Ground-state conditions that use the Hamiltonian: 8 electrons in 7 orbitals of diaminocarbene with its N1–C and C–N3 bonds stretched to 1.55 Å

Diaminocarbene (CH₄N₂, SMILES N[C]N, with its heavy atoms numbered from the left), with its N1–C and C–N3 bonds stretched from 1.33 to 1.55 Å. We keep 8 electrons in 7 localized RHF/cc-pVDZ orbitals, and freeze the other 16. Filled in the mean field: 1 = σ(N1–C), 2 = σ(C–N3), 3 = p(N1), 4 = p(N3). Empty: 5 = p(C), 6 = σ*(N1–C), 7 = σ*(C–N3).

H = Σ h_pq E_pq + ½ Σ (pq|rs)(E_pq E_rs − δ_qr E_ps), where E_pq = a_p†a_q + b_p†b_q, and a and b annihilate up and down electrons. Our bounds are for this finite model, defined by these rounded integrals, with h_pq = h_qp, (pq|rs) = (qp|rs) = (rs|pq) and all others zero. Repulsion integrals under 10 were replaced by their mean field. All energies are in millihartree.
h11 = −3782, h22 = −3782, h33 = −2990, h44 = −2990, h55 = −2848, h66 = −2914, h77 = −2914, h12 = −106, h16 = −37, h17 = −94, h26 = 94, h27 = 37, h34 = −37, h35 = −20, h45 = −20, h67 = 134
(11|11) = 726, (11|22) = 358, (11|33) = 538, (11|44) = 264, (11|55) = 450, (11|66) = 642, (11|77) = 402, (22|22) = 726, (22|33) = 264, (22|44) = 538, (22|55) = 450, (22|66) = 402, (22|77) = 642, (33|33) = 588, (33|44) = 215, (33|55) = 352, (33|66) = 485, (33|77) = 286, (44|44) = 588, (44|55) = 352, (44|66) = 286, (44|77) = 485, (55|55) = 539, (55|66) = 497, (55|77) = 497, (66|66) = 643, (66|77) = 460, (77|77) = 643
(13|13) = 54, (15|15) = 17, (16|16) = 164, (17|17) = 16, (24|24) = 54, (25|25) = 17, (26|26) = 16, (27|27) = 164, (35|35) = 59, (36|36) = 23, (45|45) = 59, (47|47) = 23, (56|56) = 32, (57|57) = 32, (67|67) = 30
(11|12) = 10, (11|16) = 62, (11|26) = −32, (11|27) = 81, (11|35) = −29, (11|45) = 54, (11|67) = −19, (22|12) = 10, (22|16) = −81, (22|17) = 32, (22|27) = −62, (22|35) = 54, (22|45) = −29, (22|67) = −19, (33|16) = 116, (33|26) = −21, (33|27) = 42, (33|35) = −94, (33|45) = 37, (33|67) = −15, (44|16) = −42, (44|17) = 21, (44|27) = −116, (44|35) = 37, (44|45) = −94, (44|67) = −15, (55|16) = −80, (55|27) = 80, (55|34) = 17, (55|35) = 57, (55|45) = 57, (66|26) = −21, (66|27) = 100, (66|34) = 10, (66|45) = 63, (77|16) = −100, (77|17) = 21, (77|34) = 10, (77|35) = 63
(12|16) = −12, (12|17) = 10, (12|26) = −10, (12|27) = 12, (12|67) = −12, (13|36) = 23, (13|56) = −26, (15|36) = −13, (15|56) = −17, (16|17) = −12, (16|27) = −35, (16|34) = −14, (16|35) = −76, (16|45) = −15, (17|26) = −10, (17|67) = −18, (24|47) = −23, (24|57) = 26, (25|47) = 13, (25|57) = 17, (26|27) = −12, (26|67) = 18, (27|34) = 14, (27|35) = 15, (27|45) = 76, (34|35) = 11, (34|45) = 11

We want to raise a lower bound on the energy E of the lowest singlet by using that it is an eigenstate, and not just any state. The variational 2-RDM (two-electron reduced density matrix) lower bound, or bootstrap, is a semidefinite program. Its unknowns are the one- and two-body moments (expectation values), and it minimizes ⟨H⟩ under conditions that the true state meets. The moments that it finds, the minimizer, need not be those of any state. They can be taken real, and averaged over spin rotations and the changes of orbitals' signs that leave H unchanged. They obey the sum rules ⟨N⟩ = 8, ⟨E_pq N⟩ = 8⟨E_pq⟩ and ⟨S²⟩ = 0, with ⟨b_p†a_q S₊⟩ = 0 since S₊ = Σ a_p†b_p annihilates a singlet. The usual conditions are ⟨O†O⟩ ≥ 0 for every O that removes two electrons (the P condition), adds two (Q) or moves one (G), and each splits into a singlet and a triplet block by the spin of O. We first tried the removal, attachment and spin-flip conditions below on top of P, Q and G, with thresholds just under the exact ones, but together they closed under 1% of the gap. So, to give them more to do, we start with P and G alone. At each step we try further conditions, going on to larger ones, up to a limit, if none gains much. We shortlist them by their results, and from that list keep the cheapest that gains at least three quarters as much as the best.

For orbital 1, say, α1 = a1†a1, β1 = b1†b1, α1′ = 1 − α1, n1 = E11, m1 = 2 − n1, S1 is its spin, and z1, s1 and d1 project on zero, single and double occupation. A configuration lists the number of electrons in each orbital. The upper bound comes from a trial state, here the lowest singlet eigenvector, at −16035.943. Its main configurations, with their weights rounded down, are 2222000 94.4%, 1212110 0.95%, 2121101 0.95%, 0222020 0.70%, 2022002 0.70%, 2221100 0.53%. Numbers are computed in floating point unless they are called proved. Proved bounds are rounded outwards. Unproved energies and gains can be off by 1 in their last digit, as we round them so that they add up. Working uses the printed numbers, an expectation value given without working uses the unrounded moments, and a 0 may be a small number rounded.

Erdahl's T1 condition is ⟨O†O + OO†⟩ ≥ 0 for any sum O of products of three annihilators. The three-body terms cancel.
If O takes the state into sectors whose energies are all at least E + Δ, then ⟨O†[H, O]⟩ ≥ Δ⟨O†O⟩. With O a combination of single annihilators (removal) or creators (attachment), this is a matrix condition on the two-body moments, as in the extended Koopmans theorem. For spin flips, O is a combination of the a_p†b_q, and we add the same inequality for O†, which cancels the three-body terms.

We need proved thresholds Δ. The trial state proves E ≤ −16035.942, and P, Q, G and all of T1 prove these bounds on the neighbouring sectors, all rounded outwards.
Removing an electron gives a doublet, at least −15695.891. So removal energies are at least −15695.891 − (−16035.942) ≥ 340.
Adding an electron gives a doublet, at least −15823.278. So attachment energies are at least −15823.278 − (−16035.942) ≥ 212.
Flipping a spin gives a triplet, at least −15825.854. So spin-flip energies are at least −15825.854 − (−16035.942) ≥ 210.

Step 1. P and G give −16050.867, which leaves a gap of 14.924. We show a few of the moments, rounded, in units of 10⁻³. We mostly pick ones that differ a lot from the trial state's, or that a test below depends on.
moment | meaning | trial state | minimizer
m3 | holes in p(N1) | 25 | 53
m4 | holes in p(N3) | 25 | 53
n5 | electrons in p(C) | 48 | 82
z3 | p(N1) empty | 4 | −7
S3·S4 | spin correlation of p(N1) and p(N3) | 0 | −36
E53² | a pair from p(N1) to p(C) | −121 | −190
E54² | a pair from p(N3) to p(C) | −121 | −190
Against the trial state, the minimizer changes the terms of H that move no electrons by +19.39. Among the others, it saves most on moving a pair from p(N1) to p(C) (−4.11), then a pair from p(N3) to p(C) (−4.11), then a pair from σ(N1–C) to σ*(N1–C) (−2.95).
With K = n5 + n6 + n7 electrons excited, ⟨K(K − 1)⟩/⟨K⟩ would be 1 for double excitations alone. It is 0.96 in the trial state and 1.41 in the minimizer, whose excitations come in larger bunches.

The largest Δ at which each condition holds in the trial state is 395 for removal, 219 for attachment and 236 for spin flips, and in the minimizer 404, 234 and 102. That leaves out the eigenvectors of the right-hand side's matrix with eigenvalues under 0.0001.

At each step we search separately for broken removal, attachment and spin-flip inequalities, and reserve up to two numbered tests for them in this step, and up to one in each later step, even if other kinds of test promise more. To find the other numbered tests, we scan thousands of simple inequalities at the minimizer, and pick a few that it breaks, favouring short ones with a large estimated gain.

(1) This tests the energy of flipping a spin in p(N1) and p(N3), with O = a3†b3 − a4†b4. We write out the commutator's largest terms, with the moments as plain numbers, and add the others last.
⟨[O†, [H, O]]⟩ = ⟨76 E61E53 − 76 E72E54 + 76 E61E35 − 76 E72E45 + (472/3) S4·S5 + (472/3) S3·S5 − 94 E53m3 + …⟩ = 76(0.197) − 76(−0.197) + 76(−0.0383) − 76(0.0383) + (472/3)(−0.0139) + (472/3)(−0.0139) − 94(−0.015) + 5.15 ≈ 26.31
⟨O†O + OO†⟩ = ⟨m3 + m4 − 2 z3 − 2 z4 − (8/3) S3·S4⟩ = 0.231
With Δ = 210, ⟨[O†, [H, O]]⟩ − Δ⟨O†O + OO†⟩ = 26.31 − 210(0.231) = −22.2, which is impossible. The trial state gives 15.92. Mixing in 22.2/38.12 ≈ 58% of the trial state would repair it, so alone it can close at most that much of the gap.

(2) This tests the amplitude for moving a pair from p(N1) to p(C) with the Q operators u = a3†b3† and v = a5†b5†.
⟨u†u⟩ = ⟨α3′β3′⟩ = ⟨z3⟩ = −7, which is already impossible
⟨v†v⟩ = ⟨α5′β5′⟩ = ⟨1 − n5 + d5⟩ = 1000 − 82 + 22 = 940
⟨u†v⟩ = ⟨a5†b5†b3a3⟩ = ⟨½ E53²⟩ = ½(−190) = −95
For O = 11u + v, ⟨O†O⟩ = 121(−7) + 940 + 22(−95) = −1997, which is impossible. The trial state gives 162.

Braces limit O to some orbitals. Doublet or quartet limits O to that spin. We can ask that a few orbitals have a positive reduced density matrix, with only the electron numbers and spins that the other orbitals can complete. Its higher moments are new unknowns, shared with any other condition on those orbitals.
A condition's cost is its number of Lagrange multipliers: one for an equation or inequality, and r(r + 1)/2 for each spin block with r rows, which makes 3724 for P, Q and G. Its least eigenvalue is that of its matrix at the current minimizer, in the moments' units, with a row for each distinct product of operators. Its gain is the rise in the bound when we add it and solve again. A density matrix has a row for each allowed state. Higher moments are chosen to make the least eigenvalue as large as possible, even where kept conditions share them.
To search for good orbitals for a type of condition, we estimate the gains of many choices, solve with up to three of the most promising, and list the best. Other candidates may just take the orbitals of a numbered test. In all we solve with 14 conditions, and list 10.
condition | cost | least eigenvalue | gain
(2) alone | 1 | – | 2.092
(1) alone | 1 | – | 1.246
attachment energies ≥ 212 | 28 | – | 0.000
removal energies ≥ 340 | 28 | – | 0.000
(2) for every choice of orbitals | 42 | – | 3.455
quartet T1 on {2,3,4,5,7} | 55 | −5.5 | 1.617
density matrix of {3,4,5} | 105 | −2.1 | 5.409
triplet Q | 231 | −5.5 | 2.399
singlet Q | 406 | −35 | 8.212
spin-flip energies ≥ 210 | 1225 | – | 2.617
We keep singlet Q, and the gap falls to 6.712.

Step 2. The unit is now 10⁻⁴.
moment | meaning | trial state | minimizer
z2 | σ(C–N3) empty | 76 | 90
m1n7 | holes in σ(N1–C) times electrons in σ*(C–N3) | 19 | 134
m2n6 | holes in σ(C–N3) times electrons in σ*(N1–C) | 19 | 134
m3n5 | holes in p(N1) times electrons in p(C) | 327 | 423
E61E53 | electrons from σ(N1–C) to σ*(N1–C) and from p(N1) to p(C) | 1859 | 2029
⟨K(K − 1)⟩/⟨K⟩ is 1.60, against 0.96 in the trial state.

(3) An odd number of electrons in p(N1), p(N3) and p(C) leaves a net spin. With Y = m3 + m4 − n5 − 1 and T = S3 + S4 + S5, Y + 2Tz is odd, so its square is at least 1, and averaging over rotations gives 3Y² + 4T² ≥ 3.
⟨Y²⟩ = ⟨1 − m3 − m4 + 3 n5 + 2 z3 + 2 z4 + 2 d5 + 2 m3m4 − 2 m3n5 − 2 m4n5⟩ = 10000 − 309 − 309 + 3(512) + 2(64) + 2(64) + 2(107) + 2(60) − 2(423) − 2(423) = 9816
⟨T²⟩ = ⟨¾ s3 + ¾ s4 + ¾ s5 + 2 S3·S4 + 2 S3·S5 + 2 S4·S5⟩ = ¾(181) + ¾(181) + ¾(298) + 2(7) + 2(−122) + 2(−122) = 21
⟨3Y² + 4T² − 3⟩ = 3(9816) + 4(21) − 30000 = −468, which is impossible. The trial state gives 138.

(4) The spin of σ(C–N3) can't pair fully with p(N3) and σ*(C–N3) at once. They have spin j ≤ 1, and its product with a spin ½ is at least −(j + 1)/2. So S2·(S4 + S7) ≥ −s2.
⟨s2 + S2·S4 + S2·S7⟩ = 95 + (−48) + (−75) = −28, which is impossible. The trial state gives 13.2.

The stability condition is ⟨[O†, [H, O]]⟩ ≥ 0 for every combination O of the E_pq, which keeps N and S and so can't lower the energy.
We solve with 14 conditions, and list 10.
condition | cost | least eigenvalue | gain
attachment energies ≥ 212 | 28 | – | 0.000
removal energies ≥ 340 | 28 | – | 0.000
(3) for every choice of orbitals | 35 | – | 1.179
quartet T1 on {2,3,4,5,7} | 55 | −24 | 0.803
density matrix of {3,4,5} | 105 | −1.3 | 0.573
density matrix of {1,3,6} | 105 | −1.1 | 1.026
(4) for every choice of orbitals | 105 | – | 0.425
triplet Q | 231 | −29 | 2.061
stability condition | 1225 | – | 0.000
spin-flip energies ≥ 210 | 1225 | – | 0.000
The last addition has cut the gain of the density matrix of {3,4,5} from 5.409 to 0.573. We keep triplet Q, and the gap falls to 4.651.

Step 3.
moment | meaning | trial state | minimizer
d7 | σ*(C–N3) doubly occupied | 77 | 98
m1n6 | holes in σ(N1–C) times electrons in σ*(N1–C) | 406 | 460
m1n7 | holes in σ(N1–C) times electrons in σ*(C–N3) | 19 | 140
n6n7 | electrons in σ*(N1–C) times electrons in σ*(C–N3) | 15 | 140
E61² | a pair from σ(N1–C) to σ*(N1–C) | −1666 | −1759
⟨K(K − 1)⟩/⟨K⟩ is 1.42, against 0.96 in the trial state.

(5) W = S2·S7 − S4·S7 vanishes unless σ*(C–N3) has an unpaired electron. If only orbital 2 has one too, W ≥ −¾, and if only 4 has, W ≥ −¼. If both have, W is 0 in the quartet and ±½√3 in the doublets. So, rounding down, W ≥ −⅞ s7.
⟨⅞ s7 + S2·S7 − S4·S7⟩ = ⅞(95) + (−72) − 24 ≈ −12.9, which is impossible. The trial state gives 6.7. So alone it can close at most 12.9/19.6 ≈ 66% of the gap.

(6) An odd number of electrons in σ(N1–C), p(N1) and σ*(N1–C) leaves a net spin. With Y = m1 + m3 − n6 − 1 and T = S1 + S3 + S6, Y + 2Tz is odd, so 3Y² + 4T² ≥ 3.
⟨Y²⟩ = ⟨1 − m1 − m3 + 3 n6 + 2 z1 + 2 z3 + 2 d6 + 2 m1m3 − 2 m1n6 − 2 m3n6⟩ = 10000 − 282 − 290 + 3(291) + 2(90) + 2(64) + 2(98) + 2(117) − 2(460) − 2(170) = 9779
⟨T²⟩ = ⟨¾ s1 + ¾ s3 + ¾ s6 + 2 S1·S3 + 2 S1·S6 + 2 S3·S6⟩ = ¾(103) + ¾(162) + ¾(95) + 2(−33) + 2(−72) + 2(24) = 108
⟨3Y² + 4T² − 3⟩ = 3(9779) + 4(108) − 30000 = −231, which is impossible. The trial state gives 47.

T2 is like T1, but for products of a creator followed by two annihilators. T2′ extends T2 by letting each of its two squares add its own single annihilators, on any of the same orbitals, to O.
We solve with 22 conditions, and list 12. From a long list like this one we also drop some at random, but never the best of all.
condition | cost | least eigenvalue | gain
(5) alone | 1 | – | 0.045
attachment energies ≥ 212 | 28 | – | 0.000
removal energies ≥ 340 | 28 | – | 0.000
(3) for every choice of orbitals | 35 | – | 0.670
(6) for every choice of orbitals | 35 | – | 0.670
density matrix of {1,3,6} | 105 | −0.73 | 0.370
(5) for every choice of orbitals | 210 | – | 0.097
quartet T2 on {1,2,6,7} | 300 | −25 | 0.903
T2′ on {1,4,6} | 606 | −16 | 0.275
quartet T1 | 630 | −12 | 1.071
T1 on {1,2,3,6,7} | 875 | −28 | 1.140
spin-flip energies ≥ 210 | 1225 | – | 0.000
We keep quartet T2 on {1,2,6,7}, and the gap falls to 3.748.

Step 4.
moment | meaning | trial state | minimizer
d5 | p(C) doubly occupied | 88 | 125
n5 | electrons in p(C) | 484 | 560
m3n5 | holes in p(N1) times electrons in p(C) | 327 | 414
m4n5 | holes in p(N3) times electrons in p(C) | 327 | 414
E61² | a pair from σ(N1–C) to σ*(N1–C) | −1666 | −1755
Against the trial state, the minimizer changes the terms of H that move no electrons by +6.92. Among the others, it saves most on moving a pair from σ(N1–C) to σ*(N1–C) (−1.46), then a pair from σ(C–N3) to σ*(C–N3) (−1.46), then a pair from p(N1) to p(C) (−1.01).
⟨K(K − 1)⟩/⟨K⟩ is 1.23, against 0.96 in the trial state.

(7) X = m3 + m4 − n5, or 4 less the electrons in p(N1), p(N3) and p(C), takes integer values, so X² ≥ X.
⟨X⟩ = ⟨m3 + m4 − n5⟩ = 288 + 288 − 560 = 16
⟨X²⟩ = ⟨m3 + m4 + n5 + 2 z3 + 2 z4 + 2 d5 + 2 m3m4 − 2 m3n5 − 2 m4n5⟩ = 288 + 288 + 560 + 2(62) + 2(62) + 2(125) + 2(15) − 2(414) − 2(414) = 8
⟨½X(X − 1)⟩ = ½(8) − ½(16) = −4, which is impossible. The trial state gives 10.6. So alone it can close at most 4/14.6 ≈ 27% of the gap.

Three sets in braces give the orbitals for each of O's three factors.
We solve with 29 conditions, and list 12.
condition | cost | least eigenvalue | gain
(7) alone | 1 | – | 0.021
removal energies ≥ 340 | 28 | – | 0.000
attachment energies ≥ 212 | 28 | – | 0.000
density matrix of {3,4,5} | 105 | −0.36 | 0.038
T1 on {1,2,3,6,7} | 875 | −11 | 0.414
density matrix of {2,4,5,7} | 902 | −0.43 | 0.700
spin-flip energies ≥ 210 | 1225 | – | 0.000
T1 on {6,7}{1,2,3,5,7}{1,2,4,5,6} | 2536 | −14 | 0.930
T1 on {1,2,3,4,6,7} | 2695 | −13 | 0.869
T2′ on {1,2,3,4,6,7}†{2,5,7}{4,5,7} | 5517 | −15 | 0.883
all of T1 | 6958 | −24 | 2.034
T2 on {1,2,3,4,5}†{2,5,6,7}{1,2,4,5,6} | 14575 | −16 | 1.071
We keep all of T1, and the gap falls to 1.714.

Step 5.
moment | meaning | trial state | minimizer
m3 | holes in p(N1) | 246 | 272
n5 | electrons in p(C) | 484 | 521
n6n7 | electrons in σ*(N1–C) times electrons in σ*(C–N3) | 15 | 51
E61² | a pair from σ(N1–C) to σ*(N1–C) | −1666 | −1714
E72² | a pair from σ(C–N3) to σ*(C–N3) | −1666 | −1714

We solve with 9 conditions, and list 8.
condition | cost | least eigenvalue | gain
attachment energies ≥ 212 | 28 | – | 0.000
removal energies ≥ 340 | 28 | – | 0.000
quartet T1 | 630 | 0 | 0.000
density matrix of {1,2,6,7} | 902 | −0.09 | 0.094
spin-flip energies ≥ 210 | 1225 | – | 0.000
density matrices of {1,2,6,7} and {2,4,5,7} | 1804 | −0.09 | 0.169
T2 on {1,2,3,4,5,6,7}†{1,2,4,5,6,7}{1,2,4,5,6,7} | 37443 | −8.1 | 0.394
all of T2 | 69874 | −14 | 1.437
We keep all of T2, and the gap falls to 0.277.

How much does the threshold matter? The least spin-flip energy, from the sectors' lowest eigenvalues, is 227.5. We impose the spin-flip condition with several thresholds, valid or not.
Δ | bound at the start | with our other additions
110 | −16050.838 | −16036.220
210 | −16048.250 | −16036.220
240 | −16046.347 | −16036.182
285 | −16040.630 | −16031.857
335 | −15973.704 | over 100 above the trial state
From Δ = 285 on, a result lies above the trial state's −16035.943. So a threshold that is only guessed can give a false bound.

Our five additions cost 77769. Leaving out each addition in turn would lose 0.074, 0.000, 0.000, 0.003 and 1.437. So quartet T2 on {1,2,6,7}, for one, could now be dropped. For comparison, P, Q and G leave 4.651 alone, or 0.280 with all of T2′.

For the conditions that we kept, the Lagrange multipliers write H as a constant plus terms with nonnegative expectation values (a sum-of-squares certificate, too long to print). Rounding them and the trial state, checking in exact arithmetic and rounding the result outwards proves −16036.220 ≤ E ≤ −16035.942.
Evaluating the certificate in the trial state shows where the remaining gap is, rounded so as to add up: 0.001 in P, 0.088 in G, 0.005 in singlet Q, 0.001 in triplet Q, 0.004 in all of T1 and 0.178 in all of T2. The other condition has under 0.001.